Exactly solvable pieces for the spin-1/2 Heisenberg model on a 1/3-depleted body-centred cubic lattice, J = (1, 1, 1, 1)

Spins 1/2 sit on an infinite body-centred cubic lattice with 1/3 of its sites removed. Its 3D cell has six sites (A, B1, B2, C1, C2, D), and C1(−1,0,0) is C1 shifted by (−1,0,0) cells. Each cell's 16 bonds form four symmetry classes:
class 1, J₁ = 1: B1–C1, B1–C1(−1,0,0), B2–C2, B2–C2(−1,0,0) (making chains)
class 2, J₂ = 1: A–C1(0,−1,0), A–C1(−1,−1,0), A–C2(0,0,−1), A–C2(−1,0,−1) (making one-dimensional strands)
class 3, J₃ = 1: A–B1, A–B1(1,0,0), A–B2, A–B2(−1,0,0) (making one-dimensional strands)
class 4, J₄ = 1: B1–D, B1–D(−1,0,0), B2–D, B2–D(1,0,0) (making one-dimensional strands)
H = Σ J Sᵢ·Sⱼ counts each bond once, with ħ = 1. Bound the ground-state energy per site, e.

Decimal bounds are rounded outwards (lower ones down, upper ones up). Gaps and percentages come from the printed numbers.

Let cₖ be the mean of ⟨S·S⟩ over class k. The classes have 2/3, 2/3, 2/3 and 2/3 bonds per site, so e = (2/3)c₁ + (2/3)c₂ + (2/3)c₃ + (2/3)c₄. An operator inequality on a small piece, averaged over its symmetry copies, constrains c₁, c₂, c₃ and c₄ in any state. Minimizing e under such constraints gives a lower bound. A piece's sites are numbered as listed, and a sum of spins shares its letter with its quantum number.

Single bonds allow −3/4 ≤ c₁, c₂, c₃, c₄ ≤ 1/4, so e ≥ −2, with the optimum c = (−3/4, −3/4, −3/4, −3/4).

Stars.
(a) On the four-arm star {A, C1(0,−1,0), C2(0,0,−1), C1(−1,−1,0), C2(−1,0,−1)}, K = S₂+S₃+S₄+S₅ and T = S₁+K give S₁·K = (1/2)T(T+1) − (1/2)K(K+1) − 3/8, with minimum −3/2 at (K, T) = (2, 3/2) (next −1 at (1, 1/2), then 0 at (0, 1/2)). Its four bonds of class 2 give 4c₂ ≥ −3/2, which the last optimum's −3 violates.
(b) On the six-arm star {B1, A, C1, D, A(−1,0,0), C1(−1,0,0), D(−1,0,0)}, K = S₂+…+S₇ and T = S₁+K give S₁·K = (1/2)T(T+1) − (1/2)K(K+1) − 3/8, with minimum −2 at (K, T) = (3, 5/2) (next −3/2 at (2, 3/2), then −1 at (1, 1/2)). Its bonds 1–3, 1–6 (class 1), 1–2, 1–5 (class 3) and 1–4, 1–7 (class 4) give 2c₁ + 2c₃ + 2c₄ ≥ −2, which the last optimum's −9/2 violates.
By (a) and (b), e = (1/6)(4c₂) + (1/3)(2c₁ + 2c₃ + 2c₄) ≥ −1/4 − 2/3 = −11/12, now at c = (−3/8, −3/8, −1/4, −3/8).

Complete multipartite pieces.
(c) On the square {B1, B1(1,0,0), C1, D} (opposite corners first), K = S₁+S₂, L = S₃+S₄ and T = K+L give K·L = (1/2)T(T+1) − (1/2)L(L+1) − (1/2)K(K+1), with minimum −2 at (K, L, T) = (1, 1, 0) (next −1 at (1, 1, 1)). Its bonds 1–3, 2–3 (class 1) and 1–4, 2–4 (class 4) give 2c₁ + 2c₄ ≥ −2, which the last optimum's −3/2 satisfies.
They gain nothing, as c = (−3/8, −3/8, −1/4, −3/8) still satisfies all 13 inequalities kept for these pieces. The others aren't listed here.

Trial states give upper bounds.
Put B1 and B2 down and A, C1, C2 and D up, reversing with each step along the second or third axis. Then 4 of 4, 4 of 4, 4 of 4 and 4 of 4 bonds are antiparallel, so c = (−1/4, −1/4, −1/4, −1/4) and e ≤ −2/3 < −0.6666.
On each antiparallel bond, with i up and j down, now apply exp(−2iθ SˣᵢSʸⱼ), and write s = sin θ, u = cos θ. These gates commute, and a partner of spin S shortens a site's mean spin by u^(2S). Summing 2S over a site's partners gives m = 8 (A), 6 (B1, B2) and 4 (C1, C2, D). With g = uᵐ⁻¹, a gated bond's ⟨S·S⟩ is multiplied by gᵢgⱼ + s(gᵢ + gⱼ):
  c₁ = −(1/4)u⁸ − (1/4)su³ − (1/4)su⁵
  c₂ = −(1/4)u¹⁰ − (1/4)su³ − (1/4)su⁷
  c₃ = −(1/4)u¹² − (1/4)su⁵ − (1/4)su⁷
  c₄ = −(1/4)u⁸ − (1/4)su³ − (1/4)su⁵
At s = 0.18, c ≈ (−0.3034, −0.2950, −0.2867, −0.3034) and e ≤ −0.7923.

Each row keeps the pieces above it, except in the last column. Gaps run from the exact fractions above to the −0.7923 of the gated state, relative to its magnitude.
pieces added | inequalities kept for these pieces (the strongest for each left side) | e ≥ | gap | e ≥ from these and single bonds
single bonds | 8 | −2.0000 | 152% | −2.0000
stars | 25 | −0.9167 | 16% | −0.9167
complete multipartite pieces | 13 | −0.9167 | 16% | −1.1667
The last column also rests on:
  4c₂ + 2c₃ ≥ −5/2, from equal weights on the complete bipartite graph of 2 + 3 sites {A, A(1,0,0), B2, C1(0,−1,0), C2(0,0,−1)}
  2c₁ + 2c₃ + 2c₄ ≥ −5/2, from equal weights on the complete bipartite graph of 2 + 3 sites {B1, B1(1,0,0), A, C1, D}
  for complete multipartite pieces, e = (1/6)(2c₁ + 2c₄) + (1/6)(4c₂ + 2c₃) + (1/6)(2c₁ + 2c₃ + 2c₄) ≥ −1/3 − 5/12 − 5/12 = −7/6
Of the inequalities kept in all rows together, 33 aren't printed above, as no bound in the table needs them.

So −0.9167 ≤ e ≤ −0.7923. The gated state leaves slack 0.3200 in (a) and 0.2130 in (b). Multiplied by 1/6 and 1/3, that is 43% and 57% of the gap of 0.1244. With e ≤ −0.7923, single bonds and the lettered inequalities force −0.375 ≤ c₂ ≤ −0.188; c₃ ≤ 0.187.

Varying J₄ alone also uses:
  4c₄ ≥ −3/2, from equal weights on the four-arm star {D, B1, B2, B1(1,0,0), B2(−1,0,0)}
  2c₁ + 2c₃ ≥ −3/2, from equal weights on the four-arm star {B1, A, C1, A(−1,0,0), C1(−1,0,0)}
  2c₁ + 2c₂ ≥ −3/2, from equal weights on the four-arm star {C1, B1, A(0,1,0), B1(1,0,0), A(1,1,0)}
  4c₂ + 4c₃ ≥ −5/2, from equal weights on the eight-arm star {A, B1, B2, B1(1,0,0), B2(−1,0,0), C1(0,−1,0), C2(0,0,−1), C1(−1,−1,0), C2(−1,0,−1)}
The bound is then a broken line:
J₄ | optimal c | e ≥
0 to 1/2 | (−7/16, −5/16, −5/16, −1/4) | −17/24 − (1/6)J₄
1/2 to 2 | (−3/8, −3/8, −1/4, −3/8) | −2/3 − (1/4)J₄